The hyperfine ground state of an organic radical with 15 nuclei

A spin 1/2, S₁, has H = Σ A S₁·I (model values, MHz) with 1 × ³¹P (I = 1/2, A = 50), 2 × ¹H (I = 1/2, A = 15), 3 × ¹H (I = 1/2, A = −2) and 9 × ¹H (I = 1/2, A = −8). Bound the lowest energy E₀.

Bounds are rounded outwards (lower ones down, upper ones up), term by term in the sums for δ. Errors come from the printed bounds.

E₀ is at least the sum of the minima of H's parts, and for spins a ≤ b a dot product lies between −a(b+1) and ab. Nucleus by nucleus, E₀ ≥ −50×(1/2)×(1/2 + 1) − 2×15×(1/2)×(1/2 + 1) − 3×2×(1/2)×(1/2) − 9×8×(1/2)×(1/2) = −79.5.

Call the groups' total spins S₂ to S₅. A star of bonds has no sign problem, so by Perron–Frobenius the ground state has each at its largest size, K = 1/2 for S₂, 2×1/2 = 1 for S₃, 3×1/2 = 3/2 for S₄ and 9×1/2 = 9/2 for S₅. Lieb–Mattis gives its total spin, S = |1/2 + 1 − 3/2 − 9/2 − 1/2| = 5. The collinear state gives E₀ ≤ −(1/2)×(50×1/2 + 15×1 + 2×3/2 + 8×9/2) = −39.5, and group by group E₀ ≥ −50×(1/2)×(1/2 + 1) − 15×(1/2)×(1 + 1) − 2×(1/2)×(3/2) − 8×(1/2)×(9/2) = −72.

Slice the couplings into nested layers, each with one coupling to a sum of spins S(…):
  35 S₁·S₂ ≥ −35×(1/2)×(1/2 + 1) = −26.25
  15 S₁·S(2,3) ≥ −15×(1/2)×(3/2 + 1) = −18.75
  −2 S₁·S₄ ≥ −2×(1/2)×(3/2) = −1.5
  −8 S₁·S₅ ≥ −8×(1/2)×(9/2) = −18
So E₀ ≥ −64.5.

The negative couplings give at least −19.5, and the positive ones can be treated better. For spin 1/2 and A > 0 the ground state has every group up and the central spin down, mixed with single flip-flops. Its energy is −ΣAK/2 − δ, where the secular equation reads δ = Σ A²K/(2ΣAK + 2δ − A). Here 2ΣAK = 80 and A²K = 50²×1/2 = 1250, 15²×1 = 225. The right side falls with δ, so upper and lower bounds alternate, starting from half the largest A:
  δ ≤ 25 gives δ ≥ 1250/80 + 225/115 ≥ 15.62 + 1.95 = 17.57
  δ ≥ 17.57 gives δ ≤ 1250/65.14 + 225/100.14 ≤ 19.19 + 2.25 = 21.44
  δ ≤ 21.44 gives δ ≥ 1250/72.88 + 225/107.88 ≥ 17.151 + 2.085 = 19.236
  δ ≥ 19.236 gives δ ≤ 1250/68.472 + 225/103.472 ≤ 18.256 + 2.175 = 20.431
So E₀ ≥ −19.5 − (80/4 + 20.431) = −59.931.

From above, couple spins of sizes a and b to c (a ⊗ b → c), step by step. In a coupled state Sᵢ acts as gᵢS(X) (projection theorem), with g = 1 at first. Joining X to Y adds the energy G times the product S(X)·S(Y), where G = Σ A gᵢgⱼ over the bonds between them:
  Align S(2,3) to 3/2: g = 1/3 for spin 1/2 and 2/3 for spin 1.
  S₁ with S(2,3), 1/2 ⊗ 3/2 → 1: product (2 − 0.75 − 3.75)/2 = −1.25, G = 50×(1/3) + 15×(2/3) = 80/3, energy −100/3; g scales by (0.75 − 1.25)/2 = −1/4 and 5/4.
  S(1,2,3) with S₅, 1 ⊗ 9/2 → 7/2: product (15.75 − 2 − 24.75)/2 = −5.5, G = −8×(−1/4) = 2, energy −11; g scales by (2 − 5.5)/15.75 = −2/9 and 11/9.
  S(1,2,3,5) with S₄, 7/2 ⊗ 3/2 → 5: product (30 − 15.75 − 3.75)/2 = 5.25, G = −2×(1/18) = −1/9, energy −7/12.
So E₀ ≤ −100/3 − 11 − 7/12 = −539/12, with S = 5.

Diagonalizing 24 states certifies −51.693 ≤ E₀ ≤ −51.692 MHz. Measured from the upper end, and relative to the 12.192 that it gains below the collinear state, the errors are 228% for nuclei, 167% for groups, 105% for layers, 68% for δ and 56% for the coupled state. At total Sᶻ = 5, ⟨Sᶻ⟩ ≈ 0.315 for S₁, −0.313 for S₂, −0.803 for S₃, 1.493 for S₄ and 4.308 for S₅.